Spectral gap of a quantum graph with 14 vertices and 15 wires

The wires are AB, AC, AD, CE, CF, DE, DJ, EK, FG, FH, GI, GL, IJ, IM, JN of length 1. The Hamiltonian is −d²/dx², with ψ continuous and outgoing slopes that add up to zero at each vertex, so λ₁ = 0. Bound the gap λ₂. Does an extra wire raise it or lower it?

Bounds are rounded outwards (lower ones down, upper ones up). Percentages and ratios come from the printed bounds.

Cutting AB, EK, FH, GL, IM or JN disconnects the graph, so rearrangement compares it only with an interval of the same length 15 (Nicaise): λ₂ ≥ π²/225 ≥ 0.0438.

From above, take ψ linear on each wire, with A = −9, B = −11, C = −6, D = −6, E = −9, F = 3, G = 10, H = 4, I = 10, J = 3, K = −11, L = 12, M = 12, N = 4.

wire | ℓ | ∫ψ′² | ∫ψ | ∫ψ²
AB | 1 | 4 | −10 | 301/3
AC | 1 | 9 | −15/2 | 57
AD | 1 | 9 | −15/2 | 57
CE | 1 | 9 | −15/2 | 57
CF | 1 | 81 | −3/2 | 9
DE | 1 | 9 | −15/2 | 57
DJ | 1 | 81 | −3/2 | 9
EK | 1 | 4 | −10 | 301/3
FG | 1 | 49 | 13/2 | 139/3
FH | 1 | 1 | 7/2 | 37/3
GI | 1 | 0 | 10 | 100
GL | 1 | 4 | 11 | 364/3
IJ | 1 | 49 | 13/2 | 139/3
IM | 1 | 4 | 11 | 364/3
JN | 1 | 1 | 7/2 | 37/3
all | 15 | 314 | −1 | 2720/3

With its mean removed, λ₂ ≤ 314/(2720/3 − (−1)²/15) = 1570/4533 ≤ 0.3464.

On all such functions, ∫ψ′² − 0.33∫ψ² has the diagonal (2.67, 0.89, 2.67, 2.67, 2.67, 2.67, 2.67, 0.89, 2.67, 2.67, 0.89, 0.89, 0.89, 0.89) and the off-diagonals −1.055 for ℓ = 1. Of its pivots 2.67, 0.473, 1.89, 1.56, 0.649, 0.385, −0.222, 35.7, 2.39, 3.02, 0.918, 0.263, 0.121, 0.300, one is negative, so these functions' gap exceeds 0.33. The rest of a general ψ vanishes at the vertices, adds its energy without a cross term, and costs at least π². By Cauchy–Schwarz, 1/λ₂ ≤ 1/0.33 + 1/π², so λ₂ ≥ 0.3193. Dividing the wires into equal elements, the same two arguments give:

length | nodes | lower | upper | width/upper | time
1 | 14 | 0.334 | 0.346 | 3.5% | 2 ms
1/2 | 29 | 0.3358 | 0.3387 | 0.86% | 2 ms
1/4 | 59 | 0.33620 | 0.33693 | 0.22% | 5 ms
1/8 | 119 | 0.33630 | 0.33648 | 0.053% | 10 ms

On a wire of length ℓ, a solution of energy k² is fixed by its end values, which allows an exact count. The number of levels below k² is Σ⌊kℓ/π⌋ plus the number of negative Gaussian pivots of the vertex matrix with diagonal Σ cot kℓ and off-diagonals −1/sin kℓ.

Here every kℓ is below π, so only the pivots count.

k | pivots, A to N | count
0.57994 | 4.58, 0.799, 3.19, 2.59, 0.883, −0.575, 10.4, 4.08, 4.00, 4.85, 1.48, 0.395, 0.067, 0.00025 | 1
0.57995 | 4.58, 0.799, 3.19, 2.59, 0.883, −0.576, 10.4, 4.08, 4.00, 4.85, 1.48, 0.395, 0.067, −0.0011 | 2

The count alone gives 0.336330 ≤ λ₂ ≤ 0.336343, and its lower bound is 7.7 times the first one.

An extra wire adds both a connection and some length. The same count is repeated for four of the 91 pairs of vertices, starting where the trial ψ differs most.

added | ℓ | trial ψ at its vertices | new λ₂ ≥ | new λ₂ ≤ | change of midpoint
BL | 1 | −11, 12 | 0.44517 | 0.44519 | +32%
BL | 3 | −11, 12 | 0.35380 | 0.35381 | +5.2%
BL | 8 | −11, 12 | 0.13207 | 0.13208 | −61%
HK | 1 | 4, −11 | 0.35947 | 0.35948 | +6.9%
HK | 3 | 4, −11 | 0.28928 | 0.28929 | −14%
HK | 8 | 4, −11 | 0.12522 | 0.12523 | −63%
HL | 1 | 4, 12 | 0.31552 | 0.31553 | −6.2%
HL | 3 | 4, 12 | 0.22958 | 0.22959 | −32%
HL | 8 | 4, 12 | 0.10930 | 0.10931 | −68%
IL | 1 | 10, 12 | 0.30007 | 0.30008 | −11%
IL | 3 | 10, 12 | 0.23426 | 0.23428 | −30%
IL | 8 | 10, 12 | 0.11911 | 0.11912 | −65%

Among these, the largest rise is 32%, for BL of length 1, and the largest fall is 68%, for HL of length 8.